Casimir inequalities for a spin-½ Heisenberg strip with five sites, one square and two pendant spins per cell

Each cell n ∈ ℤ has spins aₙ, bₙ, cₙ, dₙ and fₙ of length ½ (ħ = 1), and

H = Σₙ [aₙ·bₙ + dₙ·fₙ + aₙ·cₙ + cₙ·fₙ + cₙ·aₙ₊₁ + fₙ·cₙ₊₁].

Bound the ground-state energy per cell, e, in exact rationals by adding angular momenta.

Bounds and percentage ranges are rounded outwards (lower ends down, upper ends up), but a fraction's decimal after ≈ is rounded to the nearest. The gap and percentages come from the printed bounds.

Averaged over n, let x = ⟨aₙ·bₙ + dₙ·fₙ⟩/2 and y = ⟨aₙ·cₙ + cₙ·fₙ + cₙ·aₙ₊₁ + fₙ·cₙ₊₁⟩/4, so that e = 2x + 4y. A block here is two groups of spins, with one coupling inside each and one between them. The pairs in a group of total length A add up to [A(A + 1) − Σs(s + 1)]/2, and groups of lengths A ≥ B have a scalar product in [−B(A + 1), AB]. A block's lowest level, averaged over its images under the lattice's symmetries, is a linear inequality on the means, and a linear program combines these.

Single bonds give x ≥ −3/4 and y ≥ −3/4, so e ≥ −3/2 − 3 = −9/2 = −4.5.

Blocks of three spins:
- a₁·(b₁ + c₁) ≥ −½×(1 + 1), so x + y ≥ −1 (the last optimum had −3/2).
- c₁·(f₁ + a₂) ≥ −½×(1 + 1), so y ≥ −1/2 (was −3/4).
Then e = 2(x + y) + 2y ≥ −2 − 1 = −3. An optimal point is x = −1/2, y = −1/2.

Blocks of four spins:
- f₁·(c₁ + d₁ + c₂) ≥ −½×(3/2 + 1), so x + 2y ≥ −5/4 (was −3/2).
Then e = 2(x + 2y) ≥ −5/2 = −2.5. An optimal point is x = −3/4, y = −1/4. Such blocks of five or six gain nothing in x and y alone.

All two-group blocks of up to six among seven consecutive spins (ordered a₁, b₁, c₁, d₁, f₁, a₂, …), with 14 unknowns, stay at −5/2.

From above, take products of blocks in which two groups at full length are coupled to their least total spin. The projection theorem gives the moments, and a bond between blocks has their product. Periods of 1 and 2 cells were searched.
- Single spins, repeated every cell: point a₁, f₁ up and b₁, c₁, d₁ down. Then x = −1/4 and y = −1/4, so e ≤ −3/2 = −1.5.
- Pairs: nothing lower was found.
- Up to five spins, repeated every two cells: couple a₁ with b₁ to a singlet, so that ⟨a₁·b₁⟩ = −3/4; likewise d₂ with f₂; couple c₁ + b₂ + c₂ (spin 3/2) with f₁ + a₂ (spin 1) to total spin ½, pointing up, so that, for example, ⟨c₁·f₁⟩ = −5/12, ⟨cᶻ₁⟩ = 5/18 and ⟨fᶻ₁⟩ = −1/6; point d₁ up. Then x = (−2×3/4 − 5/12 − 1/12)/4 = −1/2 and y = (4×0 − 4×5/12)/8 = −5/24, so e ≤ −11/6 ≈ −1.8333.

Numerically, locally translation-invariant density matrices on 11 spins certify e ≥ −2.314 (0.6 s for the best cluster tried), and a matrix-product state of bond dimension 32 certifies e ≤ −2.292 (0.5 s). The gap between the rational bounds −5/2 and −11/6 is 0.667, about 29% of |e| ≈ 2.292. By the numerical bounds, the rational lower bound's own error is 27 to 32% of that gap.

The matrix-product state has x = −0.541 and y = −0.303 (uncertified).

With coupling J on the y bonds, e = 2x + 4Jy. Other blocks then matter too:
- c₂·(f₁ + a₂ + f₂ + a₃) ≥ −½×(2 + 1), so y ≥ −3/8.

J | optimal x, y | e ≥
0 to 1 | −3/4, −1/4 | −3/2 − J
1 to 4 | −1/2, −3/8 | −1 − (3/2)J